A sum of squares for a Kitaev–Γ model on a tetrahedron

Each site has a spin ½ with Pauli matrices X, Y, Z, and a string is a product of these. Enclose the lowest eigenvalue E₀ of
  (a) H = −X₁X₂ − Y₁Y₃ − Z₁Z₄ − Z₂Z₃ − Y₂Y₄ − X₃X₄ + Y₁Z₂ + Z₁Y₂ + X₁Z₃ + Z₁X₃ + X₁Y₄ + Y₁X₄ + X₂Y₃ + Y₂X₃ + X₂Z₄ + Z₂X₄ + Y₃Z₄ + Z₃Y₄
  (b) H = X₁X₂ + 3Y₁Y₃ + 3Z₁Z₄ + 3Z₂Z₃ + 3Y₂Y₄ + X₃X₄ + Y₁Z₂ + Z₁Y₂ − X₁Z₃ − Z₁X₃ + 2X₁Y₄ + 2Y₁X₄ + 2X₂Y₃ + 2Y₂X₃ − X₂Z₄ − Z₂X₄ + Y₃Z₄ + Z₃Y₄

Bounds are rounded outwards (lower ones down, upper ones up). Unless stated otherwise, percentages come from the rounded numbers as printed.

(a) Giving each term its own lowest eigenvalue, E₀ ≥ −18. The aim is to write the energy as a constant plus squares A†A, whose means cannot be negative. H is unchanged by the site permutations (1 2)(3 4) and (1 3)(2 4). Average the ground state over the group that these generate, and write ≃ between operators that then have equal means. Then H ≃ −2X₁X₂ − 2Y₁Y₃ − 2Z₁Z₄ + 4Y₁Z₂ + 4Z₁X₃ + 4Y₁X₄. In A†A, two strings with real coefficients leave a cross term only if they commute, and a relative factor i reverses that. Take
  A₁ = 8 − 2X₁X₂ − 2Z₁Z₄ − 2Y₂Y₄ + 6Y₁Z₂ − 2Z₁Y₂ − 2X₁Y₄ + 7Y₁X₄ − 2X₂Z₄ + 6Z₂X₄
    A₁² = 209 − 56X₁X₂ − 60Z₁Z₄ − 56Y₂Y₄ + 188Y₁Z₂ − 56Z₁Y₂ − 60X₁Y₄ + 192Y₁X₄ − 56X₂Z₄ + 188Z₂X₄ + 8X₂Y₄ + 8X₁Z₄ + 8Y₂Z₄ + 8Z₁X₂ + 8Z₁Y₄ + 8X₁Y₂ ≃ 209 − 56X₁X₂ − 60Z₁Z₄ − 56Y₁Y₃ + 132Y₁Z₂ + 132Y₁X₄ + 132Z₁X₃ + 8Y₁X₃ + 8Z₁X₄ + 8Y₁Z₃ + 8Z₁X₂ + 8Y₁Z₄ + 8Y₁X₂
  A₂ = 7 − 6X₁X₂ − 6Y₁Y₃ − 6Z₂Z₃ − 2Y₁Z₂ − 2X₁Z₃ − 2X₂Y₃ + 4iY₁X₂X₃ − 4iX₁Z₂X₃ + 4iZ₁X₂Z₃ + 4iY₁Y₂Z₃ − 4iZ₁Z₂Y₃ − 4iX₁Y₂Y₃
    A₂†A₂ = 265 − 84X₁X₂ − 84Y₁Y₃ − 84Z₂Z₃ − 28Y₁Z₂ − 28X₁Z₃ − 28X₂Y₃ + 184Z₁Y₂ − 8X₂Z₃ − 8X₁Y₃ + 184Z₁X₃ + 184Y₂X₃ − 8Y₁Z₃ − 8Z₂Y₃ − 8Y₁X₂ − 8X₁Z₂ ≃ 265 − 84X₁X₂ − 84Y₁Y₃ − 84Z₁Z₄ + 156Y₁Z₂ + 156Z₁X₃ + 156Y₁X₄ − 8Z₁X₄ − 8Y₁X₃ − 8Y₁Z₃ − 8Y₁Z₄ − 8Y₁X₂ − 8Z₁X₂
Let W = A₁² + A₂†A₂, and compare it with the energy term by term:
operator | coefficient in W | in 72H
X₁X₂ | −56 − 84 = −140 | −144
Y₁Y₃ | −56 − 84 = −140 | −144
Z₁Z₄ | −60 − 84 = −144 | −144
Y₁Z₂ | 132 + 156 = 288 | 288
Z₁X₃ | 132 + 156 = 288 | 288
Y₁X₄ | 132 + 156 = 288 | 288
Y₁X₃ | 8 − 8 = 0 | 0
Z₁X₄ | 8 − 8 = 0 | 0
Y₁Z₃ | 8 − 8 = 0 | 0
Z₁X₂ | 8 − 8 = 0 | 0
Y₁Z₄ | 8 − 8 = 0 | 0
Y₁X₂ | 8 − 8 = 0 | 0
1 | 209 + 265 = 474 | 0
So 72H ≃ W − 474 − 4X₁X₂ − 4Y₁Y₃. As ⟨W⟩ ≥ 0 and no string's mean exceeds 1 in size, E₀ ≥ (−474 − 4 − 4)/72 = −241/36 ≥ −6.6945.

For an upper bound, start from the state with Y₁Z₂ = Z₁Y₂ = Y₃Z₄ = −1, X₃X₄ = 1. With c = cos θ and s = sin θ, U = exp(iθG/2) has U†PU = cP + i·sPG if P anticommutes with G. Apply U in turn for
  G = Y₂X₃Z₄, c₁ = 24/25, s₁ = −7/25
  G = X₁Y₂Y₃, c₂ = 24/25, s₂ = −7/25
  G = Z₁X₃Y₄, c₃ = 24/25, s₃ = 7/25
  G = Z₁X₂Z₃, c₄ = 24/25, s₄ = 7/25
Only products of the fixed strings have nonzero means in the starting state, so ⟨X₁X₂⟩ = ⟨X₃X₄⟩ = c₁c₂c₃c₄ = 331776/390625, ⟨Y₁Y₃⟩ = −s₂ = 7/25, ⟨Z₁Z₄⟩ = c₁c₂s₃ = 4032/15625, ⟨Z₂Z₃⟩ = c₂s₄ = 168/625, ⟨Y₂Y₄⟩ = −s₁c₄ − c₁s₂s₃s₄ = 113232/390625, ⟨Y₁Z₂⟩ = −c₁c₃ = −576/625, ⟨Z₁Y₂⟩ = −c₂c₄ = −576/625, ⟨X₁Z₃⟩ = ⟨Z₁X₃⟩ = ⟨X₁Y₄⟩ = ⟨Y₁X₄⟩ = ⟨X₂Y₃⟩ = ⟨Y₂X₃⟩ = ⟨X₂Z₄⟩ = ⟨Z₂X₄⟩ = 0, ⟨Y₃Z₄⟩ = −c₁c₄ + s₁s₂s₃s₄ = −357599/390625, ⟨Z₃Y₄⟩ = −c₂c₃ = −576/625. This gives ⟨H⟩ = −331776/390625 − 7/25 − 4032/15625 − 168/625 − 113232/390625 − 331776/390625 − 576/625 − 576/625 − 357599/390625 − 576/625 ≤ −6.4756.

Hence −6.6945 ≤ E₀ ≤ −6.4756, a gap of 3.4% of the trial energy's depth below the spectrum's mean (at 0). Numerically (uncertified) E₀ ≈ −6.5799, so the lower bound has 52% of the slack. Of the unrounded lower bound's slack in the ground state, in shares rounded to add up, the squares in turn hold 34%, 15%, and the leftover terms 51%, on average over the degenerate ground states.

(b) Term by term, E₀ ≥ −30. Average as before. Then H ≃ 2X₁X₂ + 6Y₁Y₃ + 6Z₁Z₄ + 4Y₁Z₂ − 4Z₁X₃ + 8Y₁X₄. Take
  A₁ = 2X₂ − 2Y₁ − 3Y₃ − Z₁ − 5Z₄ − 5iY₁Y₂ + 3iX₁X₃ − 3iZ₁Z₃ − iY₁Z₃ + 6iX₁X₄ − 2iZ₁Y₄ − 9iY₁Y₄
    A₁†A₁ = 208 − 8Y₁X₂ − 12X₂Y₃ − 4Z₁X₂ − 20X₂Z₄ + 20Y₁Z₂ + 30Y₁Y₃ − 4Y₁Z₄ − 30Z₁X₃ − 28X₁Z₃ − 4Z₁X₄ + 70X₁Y₄ + 30Y₃Z₄ + 118Z₁Z₄ + 10X₁Y₂ + 102Y₁X₄ + 10Y₂Z₃ + 90Y₂Y₄ + 36X₃X₄ + 30Z₃Y₄ ≃ 208 + 2Y₁X₂ + 160Y₁X₄ − 4Z₁X₂ − 78Z₁X₃ + 80Y₁Z₂ + 120Y₁Y₃ + 6Y₁Z₄ − 4Z₁X₄ + 118Z₁Z₄ + 36X₁X₂
Let W = A₁†A₁:
operator | in W | in 20H
X₁X₂ | 36 | 40
Y₁Y₃ | 120 | 120
Z₁Z₄ | 118 | 120
Y₁Z₂ | 80 | 80
Z₁X₃ | −78 | −80
Y₁X₄ | 160 | 160
Y₁X₂ | 2 | 0
Z₁X₂ | −4 | 0
Y₁Z₄ | 6 | 0
Z₁X₄ | −4 | 0
1 | 208 | 0
So 20H ≃ W − 208 + 4X₁X₂ + 2Z₁Z₄ − 2Z₁X₃ − 2Y₁X₂ + 4Z₁X₂ − 6Y₁Z₄ + 4Z₁X₄. Thus E₀ ≥ (−208 − 4 − 2 − 2 − 2 − 4 − 6 − 4)/20 = −58/5 = −11.6.

For an upper bound, take these blocks side by side (unnormalized, with Z = 1 on ↑):
  (1 − 2i)|↑↑⟩ − 2|↑↓⟩ + 6|↓↑⟩ + (−1 − 2i)|↓↓⟩ on sites 1 and 3, with ⟨X₁⟩ = 8/25, ⟨Y₁⟩ = ⟨Z₃⟩ = 16/25, ⟨Z₁⟩ = ⟨Y₃⟩ = −16/25, ⟨X₃⟩ = −8/25, ⟨X₁Z₃⟩ = ⟨Z₁X₃⟩ = 4/25, ⟨Y₁Y₃⟩ = −3/5
  (1 − 2i)|↑↑⟩ − 2|↑↓⟩ + 6|↓↑⟩ + (−1 − 2i)|↓↓⟩ on sites 2 and 4, with ⟨X₂⟩ = 8/25, ⟨Y₂⟩ = ⟨Z₄⟩ = 16/25, ⟨Z₂⟩ = ⟨Y₄⟩ = −16/25, ⟨X₄⟩ = −8/25, ⟨X₂Z₄⟩ = ⟨Z₂X₄⟩ = 4/25, ⟨Y₂Y₄⟩ = −3/5
A term's mean is the product of its parts' means in the blocks. This gives ⟨H⟩ = (8/25)·(8/25) + 3·(−3/5) + 3·(−16/25)·(16/25) + 3·(−16/25)·(16/25) + 3·(−3/5) + (−8/25)·(−8/25) + (16/25)·(−16/25) + (−16/25)·(16/25) − 4/25 − 4/25 + 2·(8/25)·(−16/25) + 2·(16/25)·(−8/25) + 2·(8/25)·(−16/25) + 2·(16/25)·(−8/25) − 4/25 − 4/25 + (−16/25)·(16/25) + (16/25)·(−16/25) = −9.7696.

Hence −11.6 ≤ E₀ ≤ −9.7696, a gap of 19% of the trial energy's depth below the spectrum's mean (at 0). Numerically E₀ ≈ −10.2397, so the lower bound has 74% of the slack.